A rational local energy for a Coulomb-plus-quadratic potential in five dimensions

(a) A particle in five dimensions has H = −∇² + V with V = 2r² − 10/r (ħ²/2m = 1). E₀ is its lowest energy with angular momentum ℓ = 1. Bound E₀ by Barta's inequality, with a polynomial factor in the positive function, and by a trial state.
(b) As in (a), with ℓ = 2.
(c) As in (a), with ℓ = 3.

Bounds are rounded outwards (lower ones down, upper ones up). Gaps and percentages come from the rounded numbers as printed.

(a) Writing ψ = rYf(r), with Y a spherical harmonic, makes f a radial function in 7 dimensions, with ∇²f = f″ + 6f′/r and weight r⁶.

If f > 0 and U = Hf/f, the energy of any gf is ∫f²(g′² + Ug²) with the same weight, so E₀ ≥ inf U.

Take f = φ = e^(−5r/2). Then
  f′/φ = −5/2
  ∇²f/φ = 25/4 − 15/r
  U = 2r² − 25/4 + 5/r
  r(U − 5/8) = 2r³ − 55r/8 + 5 = 2r(r − 5/4)² + 5(r − 1)² ≥ 0
so E₀ ≥ 5/8 > 0.62.

Take f = (1 + r)φ with φ = e^(−3r). Then
  f′/φ = −3r − 2
  ∇²f/φ = 9r − 15 − 12/r
  U = (2r³ + 2r² − 9r + 5 + 2/r)/(1 + r)
  r(r + 1)(U − 19/20) = 2r⁴ + 2r³ − 199r²/20 + 81r/20 + 2 = (r − 11/10)²(2r² + 32r/5 + 8591/5700) + (289/1425)(r − 317/340)² ≥ 0
so E₀ ≥ 19/20 = 0.95.

Take f = (1 − r/2 + 7r²/2)φ with φ = e^(−25r/6). It is positive, as 7r²/2 − r/2 + 1 = (7/2)(r − 1/14)² + 55/56. Then
  f′/φ = −175r²/12 + 109r/12 − 14/3
  ∇²f/φ = 4375r²/72 − 11125r/72 + 2989/36 − 28/r
  U = (7r⁴ − r³ − 4231r²/72 + 8605r/72 − 2809/36 + 18/r)/(1 − r/2 + 7r²/2)
  r(7r² − r + 2)(U − 3/2) = 14r⁵ − 2r⁴ − 4609r³/36 + 8659r²/36 − 2863r/18 + 36 = (r − 4/3)²[14r(r − 1/2)² + (3153/64)(r − 2003/3153)² + 74279/201792] + 13r⁴/192 + 7r³/32 ≥ 0
so E₀ ≥ 3/2 = 1.5.

Upper bound. The mean energy of any trial state is at least E₀. The state f = e^(−a²r²/2) has ⟨rⁿ⁺²⟩/⟨rⁿ⟩ = (n + 7)/(2a²) and ⟨r⟩ = 16/(5√π·a), and kinetic energy 7a²/2. So ⟨H⟩ = 7a²/2 + 7/a² − 32a/(3√π), which has a minimum near a = 1.48, and a = 3/2 gives E₀ ≤ 63/8 + 28/9 − 16/√π = 791/72 − 16/√π < 1.96.

So 1.50 ≤ E₀ ≤ 1.96, a gap of 5.9% of the kinetic energy (7.82). Numerically (uncertified) E₀ ≈ 1.808. On the same scale the lower bounds 0.62, 0.95 and 1.50 miss it by 15%, 11% and 3.9%, and the upper by 1.9%.

(b) Writing ψ = r²Yf(r), with Y a spherical harmonic, makes f a radial function in 9 dimensions, with ∇²f = f″ + 8f′/r and weight r⁸.

Take f = φ = e^(−3r). Then
  f′/φ = −3
  ∇²f/φ = 9 − 24/r
  U = 2r² − 9 + 14/r
  r(U − 24/5) = 2r³ − 69r/5 + 14 = 2r(r − 3/2)² + 6(r − 61/40)² + 37/800 ≥ 0
so E₀ ≥ 24/5 = 4.8.

Take f = (1 − 2r + 3r²)φ with φ = e^(−13r/3). It is positive, as 3r² − 2r + 1 = (r − 1)² + 2r². Then
  f′/φ = −13r² + 44r/3 − 19/3
  ∇²f/φ = 169r²/3 − 1742r/9 + 1435/9 − 152/(3r)
  U = (6r⁴ − 4r³ − 163r²/3 + 1472r/9 − 1255/9 + 122/(3r))/(1 − 2r + 3r²)
  r(3r² − 2r + 1)(U − 57/10) = 6r⁵ − 4r⁴ − 2143r³/30 + 7873r²/45 − 13063r/90 + 122/3 = (r − 5/3)²[6r(r − 2/3)² + 24(r − 1123/1440)² + 2231/86400] + 23r/135 + 4/81 ≥ 0
so E₀ ≥ 57/10 = 5.7.

Upper bound. The state f = e^(−a²r²/2) has ⟨rⁿ⁺²⟩/⟨rⁿ⟩ = (n + 9)/(2a²) and ⟨r⟩ = 128/(35√π·a), and kinetic energy 9a²/2. So ⟨H⟩ = 9a²/2 + 9/a² − 64a/(7√π), which has a minimum near a = 1.36, and a = 4/3 gives E₀ ≤ 8 + 81/16 − 256/(21√π) < 6.19.

So 5.70 ≤ E₀ ≤ 6.19, a gap of 5.8% of the kinetic energy (8.43). Numerically (uncertified) E₀ ≈ 6.114. On the same scale the lower bounds 4.80 and 5.70 miss it by 16% and 4.9%, and the upper by 0.90%.

(c) Writing ψ = r³Yf(r), with Y a spherical harmonic, makes f a radial function in 11 dimensions, with ∇²f = f″ + 10f′/r and weight r¹⁰.

Take f = φ = e^(−3r). Then
  f′/φ = −3
  ∇²f/φ = 9 − 30/r
  U = 2r² − 9 + 20/r
  r(U − 17/2) = 2r³ − 35r/2 + 20 = 2r(r − 7/4)² + 7(r − 27/16)² + 17/256 ≥ 0
so E₀ ≥ 17/2 = 8.5.

Take f = (1 − 2r + 2r²)φ with φ = e^(−17r/4). It is positive, as 2r² − 2r + 1 = (r − 1)² + r². Then
  f′/φ = −17r²/2 + 25r/2 − 25/4
  ∇²f/φ = 289r²/8 − 1241r/8 + 2625/16 − 125/(2r)
  U = (4r⁴ − 4r³ − 273r²/8 + 1081r/8 − 2305/16 + 105/(2r))/(1 − 2r + 2r²)
  r(2r² − 2r + 1)(U − 149/16) = 4r⁵ − 4r⁴ − 211r³/4 + 615r²/4 − 1227r/8 + 105/2 = (r − 1)²[4r(r − 3/2)² + 16(r − 231/128)² + 111/1024] + (1/32)(r − 3)² ≥ 0
so E₀ ≥ 149/16 > 9.312.

Upper bound. The state f = e^(−a²r²/2) has ⟨rⁿ⁺²⟩/⟨rⁿ⟩ = (n + 11)/(2a²) and ⟨r⟩ = 256/(63√π·a), and kinetic energy 11a²/2. So ⟨H⟩ = 11a²/2 + 11/a² − 512a/(63√π), which has a minimum near a = 1.31, and a = 4/3 gives E₀ ≤ 88/9 + 99/16 − 2048/(189√π) < 9.852.

So 9.312 ≤ E₀ ≤ 9.852, a gap of 5.7% of the kinetic energy (9.45). Numerically (uncertified) E₀ ≈ 9.8122. On the same scale the lower bounds 8.500 and 9.312 miss it by 14% and 5.3%, and the upper by 0.42%.